H⁻ in a trap, lowest ¹Pᵉ state: from a local energy fitted at a few configurations to a proof

Electrons 1 and 2 move around a fixed nucleus of charge 1. Their distances from it are a and b, and from each other u, and ∇ acts on the coordinates of both. A harmonic trap of frequency 0.15 pulls both towards the nucleus. E is the lowest level with orbital angular momentum 1 and even parity whose spatial wave function is symmetric in 1 and 2. In atomic units
  H = −∇²/2 + V, with V = −1/a − 1/b + 1/u + 9a²/800 + 9b²/800.
A large variational calculation gives E ≈ 0.614650 (computed). The task is to prove a lower bound without a basis set.

Use Hylleraas's coordinates s = a + b, t = a − b and u. Let p = ab, and let c = (a² + b² − u²)/(2ab) be the cosine of the angle at the nucleus. So V = 1/u − s/p + 9s²/1600 + 9t²/1600, and the configurations are |t| ≤ u ≤ s. The Cartesian coordinates x₁, y₁, x₂, y₂ are measured from the nucleus. The lowest state with angular momentum 0 about the z axis is unique and has no nodes beyond those that its symmetry forces, so it is χ times a function of s, t and u that is even in t, where χ = (x₁y₂ − y₁x₂)st. As ∇²χ = 0, ∇²(χf) = χΔf, where Δf = ∇²f + 2∇χ·∇f/χ. Then
  |∇s|² = 2, |∇t|² = 2, |∇u|² = 2, ∇s·∇t = 0, ∇s·∇u = s(1 − c)/u, ∇t·∇u = t(1 + c)/u, Δs = 4/s + 4s/p, Δt = 4/t − 4t/p, Δu = 12/u.

The local energy of φ = χ exp(−S) is
  W = Hφ/φ = V + ΔS/2 − |∇S|²/2.
For any state ψ of this form, integration by parts gives ⟨ψ|H − W|ψ⟩ = ∫|∇ψ − ψ∇φ/φ|²/2 ≥ 0, so E ≥ inf W (Barta's inequality). Here S must be finite inside the region. It may have cusps, but no kink across a surface, which would add a delta function to W. It is easy to choose the coefficients that maximize the lowest W on a sample of configurations, but that proves nothing, since the optimum tends to push W down wherever it is not sampled. So minimize W numerically to find a counterexample, a simple configuration where W is lower, add it to the sample, and optimize again. The coefficients are rounded one at a time, optimizing the rest again. Rounding can lower W a little. The final bound is a round number just below inf W, and its gap to E comes from the printed numbers. Where W can diverge, the constraint is that its leading coefficient is not negative. Limits are for ε → 0⁺.

Take S = αs + βu + γ(a² + b²) + δt⁴/s³ + η ln(200 + s² + t²), for which
  ∂S/∂s = α − 3δt⁴/s⁴ + γa + γb + 2ηs/(200 + s² + t²),
  ∂S/∂t = 4δt³/s³ + γa − γb + 2ηt/(200 + s² + t²),
  ∂S/∂u = β,
  ΔS = 4α/s + 40δt²/s³ + 12δt⁴/s⁵ + 12β/u + 20γ + 4γa/s + 4γa/t + 4γb/s − 4γb/t + 4αs/p − 28δt⁴/(s³p) + 24η/(200 + s² + t²) + 8ηs²/(p(200 + s² + t²)) − 8ηt²/(p(200 + s² + t²)) − 8ηs²/(200 + s² + t²)² − 8ηt²/(200 + s² + t²)².
The last two terms of S were picked by scanning about 70 simple ones, with constants sized from the variational wave function. That scan already optimized S over all configurations, and proved E ≥ 0.598 with
  S = 0.413s − 0.06u + 0.0677(a² + b²) − 0.03t⁴/s³ − 2 ln(200 + s² + t²).
Here the coefficients are found again from a sample, and the known optimum's gap to E sets how finely to round, and when to stop.

Begin with a sample of typical configurations, drawn at random from the variational wave function and moved to the nearest points of a coarse grid:
  s = 8, t = 2, u = 6 (94° apart as seen from the nucleus): W ≈ 0.01583 + 1.317α + β + 14γ + 0.13δ + 0.1007η − (α + 0.7111β + 8γ − 0.01172δ + 0.0597η)² − (0.7031β + 0.4425γ + 0.01383δ + 0.003302η)² − (1.95γ + 0.06095δ + 0.01456η)²
  s = 12, t = 4, u = 10 (108° apart as seen from the nucleus): W ≈ 0.625 + 0.9167α + 0.6β + 14γ + 0.1265δ + 0.07284η − (α + 0.7875β + 12γ − 0.03704δ + 0.06667η)² − (0.6163β + 0.8924γ + 0.03305δ + 0.004958η)² − (3.899γ + 0.1444δ + 0.02166η)²
  s = 8, t = 6, u = 8 (in line on opposite sides of the nucleus): W ≈ −0.4554 + 2.536α + 0.75β + 14γ − 3.419δ + 0.08889η − (α + β + 8γ − 0.9492δ + 0.05333η)² − (6γ + 1.688δ + 0.04η)²
  s = 9, t = 6, u = 8 (104° apart as seen from the nucleus): W ≈ −0.016875 + 1.8222α + 0.75β + 14γ − 1.093δ + 0.083671η − (α + 0.7β + 9γ − 0.59259δ + 0.056782η)² − (0.71414β + 2.3805γ + 0.47022δ + 0.015019η)² − (5.5076γ + 1.0879δ + 0.034748η)²
  s = 6, t = 4, u = 5 (84° apart as seen from the nucleus): W ≈ −0.7075 + 2.7333α + 1.2β + 14γ − 1.6395δ + 0.10784η − (α + 0.54β + 6γ − 0.59259δ + 0.047619η)² − (0.84167β + 2.0911γ + 0.61958δ + 0.016596η)² − (3.4099γ + 1.0103δ + 0.027063η)²
  s = 8, t = 4, u = 6 (80° apart as seen from the nucleus): W = −α² − 10αβ/9 − 16αγ + 3αδ/8 − 4αη/35 − β² − 12βγ − 13βδ/72 − 3βη/35 − 80γ² − γδ − 8γη/7 − 73δ²/256 − δη/140 − η²/245 + 19α/12 + β + 14γ + 17δ/192 + 47η/490 − 1/20

Round 1. The best coefficients for the sample are about η = −7.5, δ = −0.071, γ = 0.1044, β = −0.107 and α = 0.415, and the lowest W in it is then 0.6125.
A counterexample is s = 1/ε, t = 0, u = 1/ε (both far away, in line on opposite sides of the nucleus), where
  ε²W → 9/1600 − γ².
With these coefficients that is −0.0053, so W → −∞. Add it to the sample.

Round 2. The best coefficients for the sample are about η = −2.9, δ = −0.03, γ = 0.0749, β = −0.072 and α = 0.416, and the lowest W in it is then 0.6071.
A counterexample is s = 2006, t = 0, u = 6 (0° apart as seen from the nucleus), where
  W ≈ 22635.4 + 0.00498504α + β + 14γ + 0.00000596391η − (α + 0.00299103β + 2006γ + 0.000996959η)² − (0.999996β)².
With these coefficients that is −62.8. Add it to the sample.

Round 3. The best coefficients for the sample are about η = −2.8, δ = −0.023, γ = 0.0747, β = −0.083 and α = 0.424, and the lowest W in it is then 0.6069.
A counterexample is s = 706, t = 0, u = 6 (1° apart as seen from the nucleus), where
  W ≈ 2803.86 + 0.0141643α + β + 14γ + 0.0000481345η − (α + 0.00849858β + 706γ + 0.00283172η)² − (0.999964β)².
With these coefficients that is −20.5. Add it to the sample.

Round 4. The best coefficients for the sample are about η = −2.8, δ = −0.028, γ = 0.0744, β = −0.072 and α = 0.417, and the lowest W in it is then 0.6069.
A counterexample is s = 306, t = 0, u = 6 (2° apart as seen from the nucleus), where
  W ≈ 526.856 + 0.0326797α + β + 14γ + 0.000255856η − (α + 0.0196078β + 306γ + 0.00652202η)² − (0.999808β)².
With these coefficients that is −8.72. Add it to the sample.

Round 5. The best coefficients for the sample are about η = −2.7, δ = −0.028, γ = 0.0737, β = −0.069 and α = 0.416, and the lowest W in it is then 0.6066.
A counterexample is s = 207, t = 0, u = 7 (4° apart as seen from the nucleus), where
  W ≈ 241.15 + 0.048309α + 0.85714β + 14γ + 0.00055794η − (α + 0.033816β + 207γ + 0.0096169η)² − (0.99943β)².
With these coefficients that is −2.59. Add it to the sample.

Round 6. The best coefficients for the sample are about η = −2.6, δ = −0.026, γ = 0.073, β = −0.076 and α = 0.42, and the lowest W in it is then 0.6061.
A counterexample is s = 106, t = 0, u = 6 (6° apart as seen from the nucleus), where
  W ≈ 63.33 + 0.09434α + β + 14γ + 0.002105η − (α + 0.0566β + 106γ + 0.01854η)² − (0.9984β)².
With these coefficients that is −1.39. Add it to the sample.

Round 7. The best coefficients for the sample are about η = −2.3, δ = −0.017, γ = 0.0717, β = −0.083 and α = 0.426, and the lowest W in it is then 0.6059.
A counterexample is s = 66, t = 0, u = 6 (10° apart as seen from the nucleus), where
  W ≈ 24.6086 + 0.151515α + β + 14γ + 0.00530632η − (α + 0.0909091β + 66γ + 0.0289728η)² − (0.995859β)².
With these coefficients that is −0.272. Add it to the sample.

Round 8. The best coefficients for the sample are about η = −2.1, δ = −0.018, γ = 0.0703, β = −0.075 and α = 0.422, and the lowest W in it is then 0.6049.
A counterexample is s = 37, t = 0, u = 7 (22° apart as seen from the nucleus), where
  W ≈ 7.7354 + 0.27027α + 0.85714β + 14γ + 0.015621η − (α + 0.18919β + 37γ + 0.047164η)² − (0.98194β)².
With these coefficients that is 0.264. Add it to the sample.

Round 9. The best coefficients for the sample are about η = −1.9, δ = −0.022, γ = 0.0685, β = −0.062 and α = 0.4156, and the lowest W in it is then 0.6044.
A counterexample is s = 28, t = 0, u = 8 (33° apart as seen from the nucleus), where
  W ≈ 4.39214 + 0.357143α + 0.75β + 14γ + 0.0252165η − (α + 0.285714β + 28γ + 0.0569106η)² − (0.958315β)².
With these coefficients that is 0.5274. Add it to the sample.

Round 10. The best coefficients for the sample are about η = −1.9, δ = −0.027, γ = 0.068, β = −0.05 and α = 0.409, and the lowest W in it is then 0.6037.
A counterexample is s = 19, t = 0, u = 9 (57° apart as seen from the nucleus), where
  W ≈ 1.9312 + 0.52632α + 0.66667β + 14γ + 0.045323η − (α + 0.47368β + 19γ + 0.067736η)² − (0.88069β)².
With these coefficients that is 0.5789. Add it to the sample.

Round 11. The best coefficients for the sample are about η = −2.2, δ = −0.039, γ = 0.0688, β = −0.052 and α = 0.404, and the lowest W in it is then 0.6036.
A counterexample is s = 5, t = 3, u = 5 (in line on opposite sides of the nucleus), where
  W ≈ −0.859 + 2.9α + 1.2β + 14γ − 0.672δ + 0.117η − (α + β + 5γ − 0.389δ + 0.0427η)² − (3γ + 0.864δ + 0.0256η)².
With these coefficients that is 0.5877. Add it to the sample.

Round 12. The best coefficients for the sample are about η = −1.9, δ = −0.03, γ = 0.0675, β = −0.061 and α = 0.411, and the lowest W in it is then 0.6036.
A counterexample is s = 10, t = 0, u = 7 (89° apart as seen from the nucleus), where
  W ≈ 0.30536 + α + 0.85714β + 14γ + 0.088889η − (α + 0.7β + 10γ + 0.066667η)² − (0.71414β)².
With these coefficients that is 0.5981. Add it to the sample.

Round 13. The best coefficients for the sample are about η = −2.1, δ = −0.033, γ = 0.0682, β = −0.074 and α = 0.4144, and the lowest W in it is then 0.6034.
A counterexample is s = 6, t = 4, u = 4 (in line on the same side of the nucleus), where
  W ≈ −0.6575 + 2.7333α + 1.5β + 14γ − 1.6395δ + 0.10784η − (α + 6γ − 0.59259δ + 0.047619η)² − (β + 4γ + 1.1852δ + 0.031746η)².
With these coefficients that is 0.5857. Add it to the sample.

Round 14. The best coefficients for the sample are about η = −2.1, δ = −0.04, γ = 0.0682, β = −0.064 and α = 0.4116, and the lowest W in it is then 0.6022.
A counterexample is s = 6, t = 3, u = 5 (101° apart as seen from the nucleus), where
  W ≈ −0.436 + 2.11α + 1.2β + 14γ + 0.118δ + 0.111η − (α + 0.711β + 6γ − 0.188δ + 0.049η)² − (0.703β + 1.04γ + 0.174δ + 0.00851η)² − (2.81γ + 0.469δ + 0.023η)².
With these coefficients that is 0.5948. Add it to the sample.

Round 15. The best coefficients for the sample are about η = −1.6, δ = −0.038, γ = 0.067, β = −0.06 and α = 0.399, and the lowest W in it is then 0.5998.
No configuration is much lower now. With S = 0.399s − 0.06u + 0.067(a² + b²) − 0.038t⁴/s³ − 1.6 ln(200 + s² + t²), the inequality W ≥ 0.596, with its denominators cleared, was verified rigorously for all configurations by Bernstein subdivision. That proves E ≥ 0.596, which leaves a gap of 0.019 to the computed E. This bound is worse than the 0.598 that the scan had already proved. Without rounding, the lowest W in the sample could reach 0.6000 (computed). So no coefficients can give more than about that, and the rest of the gap needs more terms.